Is the CCSD density matrix that of any state? H₂AlBr with Al–Br at 2.7 Å, (10e, 9o)

The model geometry is planar C2v, with these bond lengths in Å: Al–Br 2.26; each Al–H 1.58. Angle: H1–Al–H2 125°. From there Al–Br is set to 2.7 Å, the pieces moving rigidly. H is the Coulomb Hamiltonian of 10 electrons in the 9 natural orbitals of a ¹A₁ CASSCF/def2-SVP solution, with 20 inner orbitals (11 a₁, 1 a₂, 4 b₁, 4 b₂) kept full. This finite model is defined by its integrals in double precision, and its lower bounds say nothing about the continuum.

Orbitals (C2v labels; main atomic weights; outer means beyond the valence shells):
1 (b₂): Br 4p
2 (b₁): Br 4pπ
3 (a₁): σ(Al–H); H 1s 46%, Al 3s 45%
4 (a₁): σ(Al–Br); Br 4p 71%, Al 3p 15%
5 (b₂): σ(Al–H); H 1s 61%, Al 3p 36%
6 (a₁): σ*(Al–Br, Al–H); Al 3s 47%, H 1s 34%
7 (a₁): partly outer
8 (b₂): σ*(Al–H); Al 3p 56%, H 1s 37%
9 (b₁): outer Br d

The determinant Φ with occupations |222220000⟩ lies at −2815.1341 hartree. E is H's lowest singlet eigenvalue, in millihartree (mEh) from there, and −E will be called the correlation energy. Which positivity conditions do the CCSD moments break, and does that take the CCSD energy below E?

Energy bounds are rounded outwards (lower ones down, upper ones up), and the Hartree–Fock, MP2, CCSD and CCSD(T) energies towards E. The bounds' gaps, and the percentages that follow, come from the printed numbers.

⟨H⟩ is linear in the one- and two-electron density matrices (the moments), so its minimum under conditions that every state obeys is a lower bound, here certified in interval arithmetic. The minimizing moments are called the optimum. With annihilators a, occupations n = a†a and their total N, ⟨B†B⟩ ≥ 0 for any linear combination B of monomials aa (D), a†a† (Q) or a†a (G). For aaa (T1) or a†aa (T2), the three-electron terms cancel in ⟨B†B + BB†⟩ ≥ 0. The moments are spin-invariant, and obey the sum rules ⟨X(N − 10)⟩ = ⟨XS_z⟩ = 0 for X = 1 or a†a.

Full CI (1,408 ¹A₁ functions) gives a state Ψ with the leading weights |222220000⟩ 0.958, |221211010⟩ 0.0071, |222202000⟩ 0.0050, |212120101⟩ 0.0035, |222021100⟩ 0.0025, |212121001⟩ 0.0024. Ψ proves E ≤ −56.400 and is numerically exact, so a lower bound's gap to that is its own slack. MP2, CCSD (iterated from the CISD amplitudes) and CCSD(T) are floating-point values for the same H, on the restricted Hartree–Fock solution that Φ relaxes to. Its HOMO–LUMO gap is 0.65 hartree. In mEh from Φ, it lies at −0.093, MP2 at −40.747, CCSD at −56.210 and CCSD(T) at −56.327.

The CCSD moments are symmetrized matrix elements between its left (Λ) and right states. They obey the sum rules and give its energy, but since the two states differ, squares need not be positive. Like the optima, they are uncertified. In this selection, n with no arrow counts both spins, and S is an orbital's spin.
rounded mean of | Ψ | CCSD | DQG+T1+T2 | DQG
n₁ | 1.999 | 1.999 | 1.999 | 1.997
n₂ | 1.988 | 1.988 | 1.988 | 1.985
n₃ | 1.982 | 1.982 | 1.982 | 1.981
n₄ | 1.974 | 1.974 | 1.974 | 1.972
n₅ | 1.971 | 1.972 | 1.971 | 1.970
n₆ | 0.037 | 0.036 | 0.037 | 0.042
n₇ | 0.018 | 0.018 | 0.018 | 0.020
n₈ | 0.017 | 0.017 | 0.017 | 0.018
n₉ | 0.014 | 0.014 | 0.014 | 0.016
a†₆↑a†₆↓a₅↓a₅↑ | −0.070 | −0.070 | −0.071 | −0.075
a†₈↑a†₈↓a₅↓a₅↑ | −0.045 | −0.045 | −0.045 | −0.049
a†₆↑a†₆↓a₄↓a₄↑ | −0.045 | −0.044 | −0.045 | −0.059
S₃·S₅ | −0.006 | −0.006 | −0.006 | −0.005
S₆·S₈ | −0.006 | −0.006 | −0.006 | −0.006

An eigenvalue is the least value of a condition's mean square over B with coefficients of norm 1. For the CCSD moments:
condition | eigenvalue | its operator B
D | −0.00003 | 0.75 a₈↓a₈↑ + 0.53 a₇↓a₇↑ + 0.27 a₉↓a₉↑ − 0.22 a₆↓a₆↑ − 0.14 a₇↓a₆↑ + …
Q | −0.00001 | 0.83 a†₃↑a†₃↓ + 0.47 a†₂↑a†₂↓ + 0.16 a†₃↑a†₄↓ − 0.16 a†₃↓a†₄↑ − 0.15 a†₄↑a†₄↓ + …
G | −0.00002 | 0.85 a†₄↑a₇↓ − 0.41 a†₃↑a₇↓ − 0.25 a†₂↑a₉↓ − 0.16 a†₅↑a₈↓ + …
T1 | above −10⁻⁵ | –
T2 | −0.00007 | 0.31 n₈↓a₆↑ + 0.28 n₇↓a₆↑ + 0.25 n₆↓a₆↑ − 0.23 a†₅↑a₈↑a₃↑ − 0.23 a†₅↓a₈↑a₃↓ + …

CCSD violates D, for example on orbitals 2 [Br 4pπ], 3 [σ(Al–H)], 4 [σ(Al–Br)], 7 [partly outer] and 9 [outer Br d]. Take B₁ = a₃↑a₂↑, B₂ = a₄↑a₂↑ and B₃ = a₉↑a₇↑.
rounded mean of | Ψ | CCSD
B₁†B₁ = n₂↑n₃↑ | 0.985106 | 0.985135
B₂†B₂ = n₂↑n₄↑ | 0.982650 | 0.982803
B₃†B₃ = n₇↑n₉↑ | 0.001232 | 0.001163
B₁†B₂ = n₂↑a†₃↑a₄↑ | −0.000443 | −0.000429
B₁†B₃ = a†₂↑a†₃↑a₉↑a₇↑ | −0.007581 | −0.007631
B₂†B₃ = a†₂↑a†₄↑a₉↑a₇↑ | 0.033163 | 0.033082
For B = B₁ − 4B₂ + 114B₃, the last column gives ⟨B†B⟩ = 0.985135 + 16×0.982803 + 12996×0.001163 + 8×0.000429 − 228×0.007631 − 912×0.033082 = −0.082889, against 0.748998 in Ψ.

CCSD violates Q, for example on orbitals 2 [Br 4pπ], 4 [σ(Al–Br)], 6 [σ*(Al–Br, Al–H)], 7 [partly outer] and 9 [outer Br d]. Take B₁ = a†₇↑a†₉↑, B₂ = a†₆↑a†₉↑ and B₃ = a†₂↑a†₄↑.
rounded mean of | Ψ | CCSD
B₁†B₁ = (1−n₇↑)(1−n₉↑) = 1 − n₇↑ − n₉↑ + n₇↑n₉↑ | 0.984955 | 0.985014
B₂†B₂ = (1−n₆↑)(1−n₉↑) = 1 − n₆↑ − n₉↑ + n₆↑n₉↑ | 0.975410 | 0.975626
B₃†B₃ = (1−n₂↑)(1−n₄↑) = 1 − n₂↑ − n₄↑ + n₂↑n₄↑ | 0.001864 | 0.001765
B₁†B₂ = −(1 − n₉↑)a†₆↑a₇↑ | 0.000916 | 0.000928
B₁†B₃ = a₉↑a₇↑a†₂↑a†₄↑ = a†₂↑a†₄↑a₉↑a₇↑ | 0.033163 | 0.033082
B₂†B₃ = a₉↑a₆↑a†₂↑a†₄↑ = a†₂↑a†₄↑a₉↑a₆↑ | 0.025757 | 0.025502
For B = 4B₁ + 3B₂ − 113B₃, the last column gives ⟨B†B⟩ = 16×0.985014 + 9×0.975626 + 12769×0.001765 + 24×0.000928 − 904×0.033082 − 678×0.025502 = −0.096069, against 0.918772 in Ψ.

CCSD violates G, for example on orbitals 2 [Br 4pπ], 4 [σ(Al–Br)], 7 [partly outer] and 9 [outer Br d]. Take B₁ = a†₉↑a₂↓, B₂ = a†₇↑a₄↓ and B₃ = a†₂↑a₉↓.
rounded mean of | Ψ | CCSD
B₁†B₁ = n₂↓(1−n₉↑) = n₂↓ − n₂↓n₉↑ | 0.988994 | 0.989063
B₂†B₂ = n₄↓(1−n₇↑) = n₄↓ − n₄↓n₇↑ | 0.981420 | 0.981568
B₃†B₃ = (1−n₂↑)n₉↓ = n₉↓ − n₂↑n₉↓ | 0.002115 | 0.002054
B₁†B₂ = a†₂↓a₉↑a†₇↑a₄↓ = −a†₂↓a†₇↑a₉↑a₄↓ | −0.000742 | −0.000746
B₁†B₃ = a†₂↓a₉↑a†₂↑a₉↓ = −a†₂↑a†₂↓a₉↓a₉↑ | 0.044647 | 0.044534
B₂†B₃ = a†₄↓a₇↑a†₂↑a₉↓ = −a†₂↑a†₄↓a₉↓a₇↑ | −0.007377 | −0.007327
For B = 6B₁ − B₂ − 130B₃, the last column gives ⟨B†B⟩ = 36×0.989063 + 0.981568 + 16900×0.002054 + 12×0.000746 − 1560×0.044534 − 260×0.007327 = −0.068672, against 0.770268 in Ψ.

The lower bounds L are:
conditions | L | gap over −E | seconds
DQ | −183.268 | 225% | 0.1
DQG | −60.381 | 7.1% | 0.2
DQG+T1 | −57.535 | 2.0% | 0.5
DQG+T1+T2 | −56.449 | 0.087% | 3.9
Each comes with an identity ⟨H⟩ − L = a sum of squares, which holds for any moments that obey the sum rules. Split by condition, the certificates found give, in mEh:
certificate | moments | D | Q | G | T1 | T2 | rounding | ⟨H⟩ − L
DQ | Ψ | 46.883 | 79.983 | – | – | – | 0.002 | 126.868
DQ | CCSD | 46.762 | 80.295 | – | – | – | 0.001 | 127.058
DQG | Ψ | 0.570 | 0.741 | 2.669 | – | – | 0.001 | 3.981
DQG | CCSD | 0.591 | 0.757 | 2.824 | – | – | −0.001 | 4.171
DQG+T1 | Ψ | 0.026 | 0.067 | 0.450 | 0.592 | – | 0.000 | 1.135
DQG+T1 | CCSD | 0.030 | 0.079 | 0.623 | 0.593 | – | 0.000 | 1.325
DQG+T1+T2 | Ψ | 0.000 | 0.002 | 0.013 | 0.000 | 0.033 | 0.001 | 0.049
DQG+T1+T2 | CCSD | 0.001 | 0.004 | 0.031 | 0.000 | 0.203 | 0.000 | 0.239

CCSD is at least 0.190 mEh above E (about 0.34% of −E), although no state has its moments. CCSD(T) is at least 0.073 mEh above E (about 0.13% of −E). MP2 is at least 15.653 mEh above E (about 28% of −E).